Is there a complete gap above band 1 of a face-centred cubic lattice with space group Fm3̄m?

An atom in the infinite continuum has H = −∇² + V with

V = −6 cos x cos y cos z − 1.5 (cos 2x + cos 2y + cos 2z).

Lengths are in units of a/2π and energies of (2πħ/a)²/2m, for a cube of side a. Reciprocal vectors G = (h, j, l) have integer entries that are all even or all odd, and |G|² = h² + j² + l². Bound Δ = min E₂(k) − max E₁(k), over the whole Brillouin zone of the primitive cell.

Bounds are rounded outwards (lower ones down, upper ones up), and squared distances are rounded up. Percentages and bounds on Δ come from the printed numbers, unless marked “before rounding” or “by slope”.

Term by term, V ≥ v = −(6×1 + 1.5×3) = −10.5. Treated as separate oscillators (uncertified), the wells give Δ ≈ 4.9.

well at (in units of π) | per primitive cell | V | curvatures κ | quanta √(2κ) | lowest level
(0, 0, 0) | 1 | −10.5 | 12.0, 12.0, 12.0 | 4.90, 4.90, 4.90 | −3.2

Symmetry and time reversal leave 1/48 of the zone, a polyhedron with corners Γ = (0, 0, 0), L = (1/2, 1/2, 1/2), X = (1, 0, 0), U = (1, 1/4, 1/4), K = (3/4, 3/4, 0) and W = (1, 1/2, 0), where |k|² ≤ 5/4. Plane waves up to a cutoff give upper bounds. On the rest H(k) ≥ d(G) = (|G| − |k|max)² − 10.5. If every d exceeds 0.2, subtracting Σ V|G⟩⟨G|V/(d − 0.2) over them (Schur) gives a lower matrix, whose levels below 0.2 are lower bounds at every k. Where a coarse search puts the edges, the two matrices give:

G² up to | waves | least d | E₁ at W | E₂ at L
8 | 27 | (√11 − 1.12)² − 10.5 ≈ −5.7 | ≤ −3.13, no lower bound | ≤ 0.52, no lower bound
16 | 65 | (√19 − 1.12)² − 10.5 ≈ −0.01 | ≤ −3.76, no lower bound | ≤ −0.10, no lower bound
27 | 169 | (√32 − 1.12)² − 10.5 ≈ 10.1 | [−3.8710, −3.8657] | [−0.2491, −0.2406]
40 | 283 | (√43 − 1.12)² − 10.5 ≈ 19.1 | [−3.86820, −3.86796] | [−0.24496, −0.24446]

With 283 waves, the symmetry points and corners show that Δ ≤ −0.24 + 3.87 = 3.63:

k | levels for V = 0 | E₁ | E₂
Γ | 0, 3 (×8) | [−3.90, −3.89] | [0.05, 0.06]
L | 3/4 (×2) | [−3.88, −3.87] | [−0.25, −0.24]
X | 1 (×2) | [−3.87, −3.86] | [−0.21, −0.20]
W | 5/4 (×4) | [−3.87, −3.86] | [−0.14, −0.13]
U | 9/8 (×3) | [−3.87, −3.86] | [−0.17, −0.16]

In between, use that H(k) − |k|² is affine in k. Cut the domain into eight cells and freeze the lowest state of each centre. Its energy is at least E₁ and convex in k, so the corners prove E₁ ≤ −3.54:

corners (worst 6 cells) | top Ritz value there
Γ, L, U, (1/2, 1/4, 0) | −3.54, −3.71, −3.60, −3.84
Γ, X, (1/2, 1/8, 1/8), (1/2, 1/4, 0) | −3.63, −3.60, −3.86, −3.85
Γ, L, (3/8, 3/8, 0), (1/2, 1/4, 0) | −3.68, −3.65, −3.85, −3.83
(1/2, 1/4, 0), L, K, W | −3.76, −3.69, −3.78, −3.75
(1/2, 1/4, 0), L, U, W | −3.76, −3.69, −3.78, −3.75
(1/2, 1/4, 0), X, U, W | −3.72, −3.78, −3.81, −3.78

For E₂, cut the domain afresh, and in each cell add to the lower matrix a large multiple of the projector on the centre's lowest state. That has rank one, so the least eigenvalue μ is still at most E₂. For any point c, μ − |k − c|² is concave in k, so its least value at the corners bounds the whole cell. With rounded entries this gives E₂ ≥ −0.61:

corners (worst 6 cells) | μ there | c | squared distance to c | least difference
Γ, L, K, (1/2, 1/4, 0) | −0.26, −0.37, −0.37, −0.14 | (0.41, 0.41, 0.04) | 0.34, 0.23, 0.24, 0.04 | −0.61
Γ, X, (1/2, 1/8, 1/8), (1/2, 1/4, 0) | −0.19, −0.45, −0.13, −0.15 | (0.63, 0, 0) | 0.40, 0.14, 0.05, 0.08 | −0.59
Γ, L, (1/2, 1/8, 1/8), (1/2, 1/4, 0) | −0.15, −0.44, −0.13, −0.16 | (0.35, 0.35, 0.35) | 0.37, 0.07, 0.13, 0.16 | −0.52
(1/2, 1/8, 1/8), L, U, (1/2, 1/4, 0) | −0.17, −0.31, −0.31, −0.16 | (0.75, 0.38, 0.38) | 0.20, 0.10, 0.10, 0.23 | −0.41
(1/2, 1/4, 0), L, K, W | −0.24, −0.27, −0.21, −0.25 | (0.71, 0.47, 0.23) | 0.15, 0.12, 0.14, 0.14 | −0.39
(1/2, 1/4, 0), L, U, W | −0.23, −0.27, −0.24, −0.24 | (0.71, 0.48, 0.24) | 0.16, 0.12, 0.14, 0.15 | −0.39

Conversely, E₁ ≥ −3.8682 at W and E₂ ≤ −0.24446 at L, so Δ ≤ 3.62374. The slack is the distance to that, as a share of its size. Now bisect the worst cell repeatedly, each half keeping its parent's bound if that is better. Here the corner values and distances aren't rounded. For comparison, the last column uses only that √(E + 10.5) has slope at most 1 in k, with at least as many cells.

cells | max E₁ ≤ | min E₂ ≥ | Δ ≥ | slack | time | Δ ≥, by slope
3 + 3 | −3.28 | −0.69 | 2.59 | 29% | 0.2 s | −5.29
8 + 8 | −3.54 | −0.60 | 2.94 | 19% | 0.5 s | −3.12
40 + 40 | −3.77 | −0.30 | 3.47 | 4.2% | 3.1 s | 0.11
200 + 200 | −3.844 | −0.246 | 3.598 | 0.71% | 16 s | 1.75
800 + 200 | −3.8605 | −0.2453 | 3.6152 | 0.24% | 25 s | 2.49

So 3.6152 ≤ Δ ≤ 3.62374, and the gap is complete. Before rounding, the cutoff's uncertainty in the two levels behind the upper bound makes up 8.4% of this interval. Discarding the cells whose bounds rule them out puts the minimum within 0.36 of L, up to symmetry. The oscillator estimate is about 1.4 times the gap.

The same proof at other depths gives:

V scaled by | max E₁ | min E₂ | Δ
0.25 | [0.44, 0.45] | [0.86, 0.88] | [0.41, 0.44]
0.5 | [−0.77, −0.75] | [0.82, 0.83] | [1.57, 1.60]
0.75 | [−2.24, −2.21] | [0.47, 0.48] | [2.68, 2.72]
1 | [−3.8682, −3.8605] | [−0.2453, −0.24446] | [3.6152, 3.62374]